Self-gravitating matter in 2D: 10 fermions (8 up, 2 down)

In the 2D continuum, with ħ = G = m = 1, 10 fermions (8 up, 2 down) have H = Σ pᵢ²/2 − Σ 1/rᵢⱼ, with 45 pairs. Bound the lowest energy E at zero total momentum.

Final and intermediate bounds are rounded outwards (lower ones down, upper ones up). Gaps come from the printed bounds.

1. Pairs. Since Σ pᵢ² = Σ (pᵢ − pⱼ)²/10, H is 1/5 of a sum over pairs of −∇² − 5/r, whose lowest even and odd levels are −25 and −25/9. Ignoring the Pauli principle, E ≥ −9·25 = −225.
The swaps of internal states sum to at least the total content (column − row) of the Young diagram with rows 8, 2, which is 28 − 1 = 27. So on average at least 36 pairs are odd in space, and E ≥ −(1/5)(9·25 + 36·(25/9)) = −65.

2. Each particle as a nucleus. Following Lévy-Leblond, H = Σᵢ Σⱼ (pⱼ²/18 − 1/(2rᵢⱼ)) over j ≠ i. For each i the other 9 are independent fermions with levels −9/(8n²), where n = 1/2, 3/2, 5/2, … has 1, 3, 5, … orbitals.
For eight choices of i they fill the shells as 2, 4, 3, and Σ 1/n² = 2/(1/4) + 4/(9/4) + 3/(25/4) = 2308/225.
For two choices of i they fill the shells as 2, 3, 4, and Σ 1/n² = 2/(1/4) + 3/(9/4) + 4/(25/4) = 748/75.
So E ≥ −(9/8)·(8·(2308/225) + 2·(748/75)) = −114.76.

3. A determinant. Fill the unit oscillator's orbitals, labelled by right and left circular quanta: (0,0) (1,0) (0,1) (2,0) (1,1) (0,2) (2,1) (1,2) for spin up; (0,0) (1,0) for spin down. The pair distribution follows from the form factors ⟨a|e^(ik·r)|b⟩, quoted without e^(−x/2), where x = k²/2. Each mode contributes the Laguerre polynomial Lₙ(y) on the diagonal, and the squared modulus (m!/n!)y^(n−m)[Lₘ^(n−m)(y)]² between m < n quanta, with y = x/2.
The diagonal form factors sum to 10 − 15x/2 + 7x²/4 − x³/8, whose square is 100 − 150x + 365x²/4 − 115x³/4 + 79x⁴/16 − 7x⁵/16 + x⁶/64.
Exchange removes the sum of all squared moduli, 8 + 11x²/2 − 2x³ + 29x⁴/32 − 5x⁵/32 + x⁶/64 (spin up) and 2 + x²/4 (spin down).
Halving the rest, Σ⟨e^(ik·rᵢⱼ)⟩ = (45 − 75x + 171x²/4 − 107x³/8 + 129x⁴/64 − 9x⁵/64)e^(−x). By Fourier transformation, xʲe^(−x) adds to ⟨rˢ⟩ the Gaussian's value times (−s/2)(1 − s/2)…(j − 1 − s/2).
In Σ⟨1/rᵢⱼ⟩ the powers of x count as 1, 1/2, 3/4, 15/8, … times √(π/2), which gives (45 − 75/2 + 513/16 − 1605/64 + 13545/1024 − 8505/2048)·√(π/2) ≥ 29.526.
No particle can lose a quantum, so the centre of mass is in its ground state, and the relative motion has the oscillator energy 15 + 9 = 24, half of it kinetic.
The best dilation gives E ≤ −29.526²/48 ≤ −18.16. Jensen's inequality with Σ⟨rᵢⱼ²⟩ = 240 would have given only −45³/(240·48) ≤ −7.91.

Result: −65 ≤ E ≤ −18.16. Relative to the trial state's total binding, 18.16, the gaps are 1139% (pairs), 258% (even and odd pairs) and 532% (Lévy-Leblond). As bosons in one Gaussian, the 10 would reach −(45·√(π/2))²/18 ≤ −176.71, so the Pauli principle costs at least 111.71.

Second case. With ħ = G = m = 1, 10 fermions (7 up, 3 down) have H = Σ pᵢ²/2 − Σ 1/rᵢⱼ, with 45 pairs.

1. Pairs. Since Σ pᵢ² = Σ (pᵢ − pⱼ)²/10, H is 1/5 of a sum over pairs of −∇² − 5/r, whose lowest even and odd levels are −25 and −25/9. Ignoring the Pauli principle, E ≥ −9·25 = −225.
The swaps of internal states sum to at least the total content (column − row) of the Young diagram with rows 7, 3, which is 21 + 0 = 21. So on average at least 33 pairs are odd in space, and E ≥ −(1/5)(12·25 + 33·(25/9)) = −235/3 ≥ −78.34.

2. Each particle as a nucleus. Following Lévy-Leblond, H = Σᵢ Σⱼ (pⱼ²/18 − 1/(2rᵢⱼ)) over j ≠ i. For each i the other 9 are independent fermions with levels −9/(8n²), where n = 1/2, 3/2, 5/2, … has 1, 3, 5, … orbitals.
For seven choices of i they fill the shells as 2, 5, 2, and Σ 1/n² = 2/(1/4) + 5/(9/4) + 2/(25/4) = 2372/225.
For three choices of i they fill the shells as 2, 4, 3, and Σ 1/n² = 2/(1/4) + 4/(9/4) + 3/(25/4) = 2308/225.
So E ≥ −(9/8)·(7·(2372/225) + 3·(2308/225)) = −117.64.

3. A determinant. Fill the unit oscillator's orbitals, labelled by right and left circular quanta: (0,0) (1,0) (0,1) (2,0) (1,1) (0,2) (2,1) for spin up; (0,0) (1,0) (0,1) for spin down.
The diagonal form factors sum to 10 − 13x/2 + 9x²/8 − x³/16, whose square is 100 − 130x + 259x²/4 − 127x³/8 + 133x⁴/64 − 9x⁵/64 + x⁶/256.
Exchange removes the sum of all squared moduli, 7 + 15x²/4 − x³/2 + 13x⁴/64 − x⁵/64 + x⁶/256 (spin up) and 3 + x² (spin down).
Halving the rest, Σ⟨e^(ik·rᵢⱼ)⟩ = (45 − 65x + 30x² − 123x³/16 + 15x⁴/16 − x⁵/16)e^(−x).
In Σ⟨1/rᵢⱼ⟩ the powers of x count as 1, 1/2, 3/4, 15/8, … times √(π/2), which gives (45 − 65/2 + 45/2 − 1845/128 + 1575/256 − 945/512)·√(π/2) ≥ 31.198.
No particle can lose a quantum, so the centre of mass is in its ground state, and the relative motion has the oscillator energy 13 + 9 = 22, half of it kinetic.
The best dilation gives E ≤ −31.198²/44 ≤ −22.12. Jensen's inequality with Σ⟨rᵢⱼ²⟩ = 220 would have given only −45³/(220·44) ≤ −9.41.

Result: −78.34 ≤ E ≤ −22.12. Relative to the trial state's total binding, 22.12, the gaps are 917% (pairs), 254% (even and odd pairs) and 432% (Lévy-Leblond). As bosons in one Gaussian, the 10 would reach −(45·√(π/2))²/18 ≤ −176.71, so the Pauli principle costs at least 98.37.